Weighted clusters for the transverse-field Ising antiferromagnet on the kagome lattice, h = 0.6

Spins 1/2 with Pauli matrices X, Y, Z sit on the infinite kagome lattice (3.6.3.6). Its 2D cell has three sites (A1 to A3), and A2(0,1) is A2 shifted by (0,1) cells. Each cell's six bonds are equivalent, with J = 1: A1–A2, A1–A2(0,1), A1–A3, A1–A3(−1,1), A2–A3, A2–A3(−1,0).
H = Σ J ZᵢZⱼ − h Σ Xᵢ counts each bond once, with h = 0.6. Bound the ground-state energy per site, e.

Bounds are rounded outwards (lower ones down, upper ones up). Unless stated otherwise, gaps and percentages come from the printed numbers.

Let z be the mean of ⟨ZZ⟩ over the bonds and x that of ⟨X⟩ over the sites. Then e = 2z − 0.6 x. A site's X term anticommutes with its half of its bonds, of norm 2. Their squares add, so e ≥ −√(0.6² + 2²) ≥ −2.0881.

Any state bounds e from above. These repeat a unit along the given cell vectors, perhaps with commuting or disjoint gates on top, so that interval arithmetic can evaluate them on the infinite lattice.
optimized unit | repeated by | e ≤
three unentangled spins | (1,0) (0,1) | −0.9266
three spins with 6 commuting gates exp(−iθSᶻSᶻ), one a bond, in local axes | (1,0) (0,1) | −0.9679
one 13-site and one 11-site cluster | (2,−2) (1,3) | −0.9736
one 12-site cluster joined by two 4-site gates | (2,0) (0,2) | −1.0052

For Anderson's cluster bound, spread one cell's total couplings, 6 for z and −1.8 for x, over the matching terms in a cluster, to make an operator W. Averaged over its symmetry copies, ⟨W⟩ = 3e in the ground state, so e ≥ λ/3 for its lowest eigenvalue λ. The weights can be tuned, and other terms added with weights that cancel over equivalent places, since neither changes that average. These are six of 45 clusters tried with tuned weights, each the best trade-off of bound and simplicity in its size range, except II, picked as a weaker contrast:
I, A1 with its four neighbours: A1, A2, A3, A2(0,1), A3(−1,1)
II, a hexagon: A1, A3, A2(1,0), A1(1,0), A3(0,1), A2(0,1)
III, a triangle with four of its six neighbours: A1, A2, A3, A1(1,−1), A3(−1,1), A2(1,0), A2(0,1)
IV, a triangle with its six neighbours: A1, A2, A3, A1(0,−1), A2(1,0), A2(0,1), A3(−1,0), A1(1,−1), A3(−1,1)
V, a bond with its five neighbours and four further sites: A1, A2, A3, A3(−1,0), A3(−1,1), A1(0,−1), A2(0,1), A2(1,0), A1(1,−1), A1(0,1), A2(0,−1)
VI, A1 with its four neighbours and eight further sites: A1, A2, A3, A2(0,1), A3(−1,1), A2(1,0), A3(−1,0), A3(0,1), A2(−1,1), A1(0,1), A1(0,−1), A1(1,−1), A1(−1,1)

The table has certified lower bounds on e, with the number of free weights in brackets. The gap is from a row's best bound to the best trial state's energy, relative to that energy's magnitude, 1.0052.
cluster | sites | bonds | equal weights | tuned weights | added pair terms | added three-site terms | gap | seconds
I | 5 | 6 | −1.0875 | −1.0599 (2) | −1.0468 (4) | −1.0455 (6) | 4.0% | 0.1
II | 6 | 6 | −2.0454 | none free | none free | none free | 103% | <0.1
III | 7 | 9 | −1.0801 | −1.0444 (7) | −1.0332 (21) | −1.0321 (69) | 2.7% | 0.9
IV | 9 | 12 | −1.0758 | −1.0361 (3) | −1.0320 (7) | −1.0313 (23) | 2.6% | 1
V | 11 | 14 | −1.1688 | −1.0357 (12) | −1.0292 (65) | not run | 2.4% | 17
VI | 13 | 18 | −1.0714 | −1.0306 (7) | −1.0260 (45) | not run | 2.1% | 26
On VI, tuned weights close 62% of the gap from −1.0714 and added pair terms 6.9%. The 5 sites of I beat the 6 of II by 0.9999.

Number the sites of IV from 1 to 9. Each row's terms share its weight evenly.
for | terms | equal weight | mean in a ground state of that W | tuned weight
z | 1–2, 1–3, 2–3 | 1.5 | −0.316 | 3.1
z | 1–6, 1–9, 2–4, 2–7, 3–5, 3–8 | 3 | −0.341 | 2.18
z | 4–7, 5–8, 6–9 | 1.5 | −0.251 | 0.72
x | 1, 2, 3 | −0.6 | 0.635 | −1.69
x | 4, 5, 6, 7, 8, 9 | −1.2 | 0.811 | −0.11
Equal weights let z be −0.341 on 1–6 but −0.251 on the equivalent 4–7. Tuning gives these two terms the weights 0.36 and 0.24, and both means become −0.304 in a mixture of the tuned W's lowest states. With these rounded weights, interval Cholesky factorization proves W ≥ −3.1083, so e ≥ −1.0361.

That optimum still tells apart operators that the lattice makes equivalent. Added terms equalize the sets (a) and (b) in turn.
set | added terms | mean just before its turn | weight
(a) | Y₁Y₂, Y₁Y₃, Y₂Y₃ | 0.282 | −0.13
(a) | Y₁Y₆, Y₁Y₉, Y₂Y₇, Y₂Y₄, Y₃Y₅, Y₃Y₈ | 0.268 | −0.04
(a) | Y₄Y₇, Y₆Y₉, Y₅Y₈ | 0.557 | 0.17
(b) | X₁X₂, X₁X₃, X₂X₃ | 0.576 | 0.09
(b) | X₁X₆, X₁X₉, X₂X₇, X₂X₄, X₃X₅, X₃X₈ | 0.577 | 0.06
(b) | X₄X₇, X₆X₉, X₅X₈ | 0.559 | −0.15
The five earlier weights are now 2.46, 2.6, 0.94, −1.69, −0.11. With this rounding, W ≥ −3.0967, so e ≥ −1.0323, a gain of 0.0038. With unrounded weights, the two steps bring 89% and 11% of the gain. The table's −1.0320 comes from a separate certificate, with the weights tuned to seven decimals.

The best lower bound is the table's entry for VI with added pair terms, whose certificate isn't printed. So −1.0260 ≤ e ≤ −1.0052, which is 0.0786 to 0.0994 below the unentangled state's −0.9266. Diagonalizing 12 sites with periods (2,−2) (1,1) gives an uncertified −1.0273, which the lower bound rules out for the infinite lattice.
uncertified mean | optimum of cluster VI | best trial state | difference × coefficient in e
z | −0.3015 | −0.2886 | 0.0258
x | 0.7050 | 0.7132 | −0.0049
The last column adds up to 0.0209, which differs from cluster VI's gap of 0.0208 owing to rounding.

Retuning cluster V, without added terms, at other values of h gives these bounds, beside its uncertified means:
h | e ≥ | z | x
0 | −0.6667 | −0.33 | −0.02
0.2 | −0.7747 | −0.33 | 0.58
0.4 | −0.8987 | −0.32 | 0.65
0.8 | −1.1835 | −0.29 | 0.76
1 | −1.3403 | −0.27 | 0.80
1.4 | −1.6742 | −0.23 | 0.86
Used as a trial state at another h, the original ground state has energy e + (−x)(h − 0.6), which can't be below that row's bound. Since e ≤ −1.0052, h = 1.4 gives x ≤ (−1.6742 + 1.0052)/(−0.8) ≤ 0.837 and h = 0.2 gives x ≥ (−0.7747 + 1.0052)/0.4 ≥ 0.576.